An infinite checkered ladder of BaTe, with a cell of 12.5 bohr and model ions

The chain runs along x with period a = 12.5 bohr, and each cell holds Ba at (0, 3.1, 0), (1/2, −3.1, 0) and Te at (0, −3.1, 0), (1/2, 3.1, 0), given as (x/a, y, z) with y and z in bohr. The atoms are clamped model ions, with Z = 2, r_c = 2.25 for Ba, and Z = 6, r_c = 1 for Te. They repel as point charges, and attract an electron by −Z[erf(2r/r_c + 2) + erf(2r/r_c − 2)]/2r. Electrons, N = 16 per cell, move in all of three-dimensional space with kinetic energy p²/2 and repulsion 1/r (atomic units). Bound the ground-state energy per cell, e, in the limit of long periodic supercells. Then do the same for a second geometry (alternating linear chain), with N = 8. That chain runs along x with period a = 11.9 bohr, and each cell holds Ba at (0, 0, 0) and Te at (1/2, 0, 0), given as (x/a, y, z) with y and z in bohr.

Bounds are rounded outwards (lower ones down, upper ones up). Gaps, percentages and bounds on energy differences come from the printed numbers.

From below. Replace the repulsion by erf(r/s)/r with s = 2.1, which is smaller and has a positive Fourier transform. Its energy then lies above its tangent at any reference charge (Onsager). Neutralize each ion by Gaussian clouds ∝ exp(−r²/w²), with the charges Ba 2 (w = 3.9); Te 3.6 (w = 1.7) + 2.4 (w = 1.6). The electrons become independent, and a cloud of charge q adds q erf(r/√(w² + s²))/r to its ion's potential, which makes it short-ranged:

r | 0.6 | 1 | 3 | 4 | 6
Ba | 0.44 | 0.38 | −0.11 | −0.094 | −0.018
Te | 1.2 | −0.58 | −0.23 | −0.052 | −0.0015

The constants per cell are −N/(s√π) = −4.299 for the electrons' self-energy, −13.661 for the clouds', and 0.756 from the leftover repulsions Σqq′ erfc(d/√(w² + w′² + s²))/d between sites at distance d. They come from these pairs, at unrounded d:

pair | d | number per cell | energy
Ba–Te | 6.200 | 2 | 0.247
Ba–Te | 6.250 | 4 | 0.474
Ba–Ba | 8.804 | 2 | 0.032
Ba–Ba | 12.50 | 2 | 0.002
others | – | – | 0.0007

Neumann walls can only lower the levels, so cut space at a centred tube of cross-section 17 × 11. Outside it the potential exceeds −0.066, so nothing there lies below the Fermi level, −0.191. Each screened ion's potential is negative from the walls on, so adding its mirror images lowers the potential inside and makes it periodic. Those bands are certified with 4424 cosine and plane waves, where a Schur complement for the others costs 0.011, and on 15 k-points, where concavity in k costs 0.0022. With both allowances they sum to at least −4.624, and the occupied ones, with all but the farthest waves' part of that complement, are:

band | parity | near k = 0 | sampled range | electrons | energy
1 | even in z | −0.538 | −0.538 to −0.536 | 2 | −1.074
2 | even in z | −0.534 | −0.536 to −0.534 | 2 | −1.070
3 | even in z | −0.226 | −0.226 to −0.225 | 2 | −0.452
4 | even in z | −0.214 | −0.225 to −0.214 | 2 | −0.438
5 | even in z | −0.210 | −0.210 to −0.201 | 2 | −0.411
6 | even in z | −0.200 | −0.201 to −0.199 | 2 | −0.399
7 | odd in z | −0.198 | −0.198 to −0.194 | 2 | −0.393
8 | odd in z | −0.191 | −0.194 to −0.191 | 2 | −0.383
The energies total −4.620. Concavity, the farthest waves and rounding take off another 0.004.

From above. Take Bloch orbitals that vanish on the walls (3808 waves, periodic parts frozen around each of 5 k-points). Confining the electric field to the tube can only raise its energy (Thomson), which bounds the electrostatics by an Ewald sum over mirror images, whose cores only repel. The freezing damps exchange at separation r by no more than a factor 1 − (r/34)², and what lies beyond is negative and dropped.

trial state | kinetic | ions and Hartree ≤ | exchange ≤ | e ≤ | time
unpolarized | 5.661 | −19.233 | −4.085 | −17.65 | 9 s

The lower bound depends on the clouds as follows, each with its own s. The sums list the three constants in the order above, and gaps are relative to the trial state's exchange energy.

clouds | s | constants + bands | e ≥ | gap to −17.65, over 4.085 | time
points (w = 0) | 2.7 | −3.343 − 16.717 + 0.013 − 3.844 | −23.90 | 153% | 11 s
Ba 2 (w = 3.9); Te 6 (w = 1.7) | 2.1 | −4.299 − 13.490 + 0.764 − 4.809 | −21.84 | 103% | 11 s
Ba 2 (w = 3.9); Te 3.6 (w = 1.7) + 2.4 (w = 1.6) | 2.1 | −4.299 − 13.661 + 0.756 − 4.624 | −21.83 | 102% | 10 s

At fixed clouds, s trades two losses, measured here in the best trial state: the dropped repulsion erfc(r/s)/r, mirror images included, and the energy of the density's fluctuations about its mean.

s | dropped repulsion | fluctuations | constants + bands | e ≥
0.95 | 0.486 | 5.82 | −9.502 − 16.848 + 0.515 − 0.859 | −26.70
1.5 | 1.20 | 2.76 | −6.018 − 15.371 + 0.605 − 1.658 | −22.45
2.1 | 2.25 | 1.47 | −4.299 − 13.661 + 0.756 − 4.624 | −21.83
2.6 | 3.24 | 0.954 | −3.472 − 12.336 + 0.924 − 7.836 | −22.72
3.2 | 4.49 | 0.612 | −2.821 − 10.942 + 1.185 − 11.595 | −24.18

The walls can also be moved in. The spreads are the electrons' uncertified rms y and z.

tube | potential outside ≥ | e ≥ (Neumann) | spread | e ≤ (Dirichlet) | spread
13 × 7 | −0.53 | −25.74 | some at the floor | −16.66 | 3.25, 1.31
15 × 9 | −0.19 | −21.95 | 3.41, 1.51 | −17.45 | 3.37, 1.48
17 × 11 | −0.066 | −21.83 | 3.36, 1.47 | −17.65 | 3.43, 1.58

So −21.83 ≤ e ≤ −17.65, a gap of 0.261 per electron. Per cell it is 102% of the trial exchange energy and 24% of the upper bound's size. Narrowing the tube to 13 × 7 costs 3.91 below and 0.99 above, and there the proved floor outside, which is not sharp, limits the Fermi level. At s = 2.1 the two losses make up 53.8% and 35.2% of the gap, and the band sum's allowances 0.3%, which leaves 10.7% for the rest.

The second chain. With s = 2.1 and the clouds Ba 2 (w = 4.1); Te 3.5 (w = 1.7) + 2.5 (w = 1.6), the pair terms include 0.346 from 2 Ba–Te at 5.950 and 0.002 from 1 Ba–Ba at 11.90. In a tube of 11 × 11, the floor outside is −0.038 and the bands fill to −0.191:

band | parity | near k = 0 | sampled range | electrons | energy
1 | even in y, even in z | −0.531 | about −0.531 | 2 | −1.063
2 | even in y, even in z | −0.219 | −0.222 to −0.219 | 2 | −0.441
3 | even in y, odd in z | −0.192 | −0.192 to −0.191 | 2 | −0.383
4 | odd in y, even in z | −0.192 | −0.192 to −0.191 | 2 | −0.383
The energies total −2.270. Concavity, the farthest waves and rounding take off another 0.002.

trial state | kinetic | ions and Hartree ≤ | exchange ≤ | e ≤ | time
unpolarized | 2.838 | −9.588 | −2.040 | −8.79 | 4 s

clouds | s | constants + bands | e ≥ | gap to −8.79, over 2.040 | time
points (w = 0) | 2.7 | −1.672 − 8.358 + 0.007 − 1.918 | −11.95 | 155% | 3 s
Ba 2 (w = 4.1); Te 6 (w = 1.7) | 2.1 | −2.149 − 6.729 + 0.351 − 2.367 | −10.90 | 103% | 3 s
Ba 2 (w = 4.1); Te 3.5 (w = 1.7) + 2.5 (w = 1.6) | 2.1 | −2.149 − 6.818 + 0.348 − 2.272 | −10.90 | 103% | 4 s

s | dropped repulsion | fluctuations | constants + bands | e ≥
0.95 | 0.242 | 2.91 | −4.751 − 8.412 + 0.255 − 0.341 | −13.25
1.5 | 0.594 | 1.38 | −3.009 − 7.673 + 0.290 − 0.744 | −11.14
2.1 | 1.11 | 0.735 | −2.149 − 6.818 + 0.348 − 2.272 | −10.90
2.6 | 1.59 | 0.476 | −1.736 − 6.155 + 0.410 − 3.850 | −11.34
3.2 | 2.19 | 0.305 | −1.410 − 5.460 + 0.501 − 5.677 | −12.05

tube | potential outside ≥ | e ≥ (Neumann) | spread | e ≤ (Dirichlet) | spread
7 × 7 | −0.28 | −11.40 | some at the floor | −8.11 | 1.31, 1.31
9 × 9 | −0.098 | −10.98 | 1.52, 1.52 | −8.64 | 1.48, 1.48
11 × 11 | −0.038 | −10.90 | 1.48, 1.48 | −8.79 | 1.58, 1.58

So −10.90 ≤ e ≤ −8.79, a gap of 0.264 per electron. Per formula unit (2 in the first cell and 1 in the second), the second energy minus the first lies between −2.08 and 2.13, though the upper bounds alone differ by 0.04.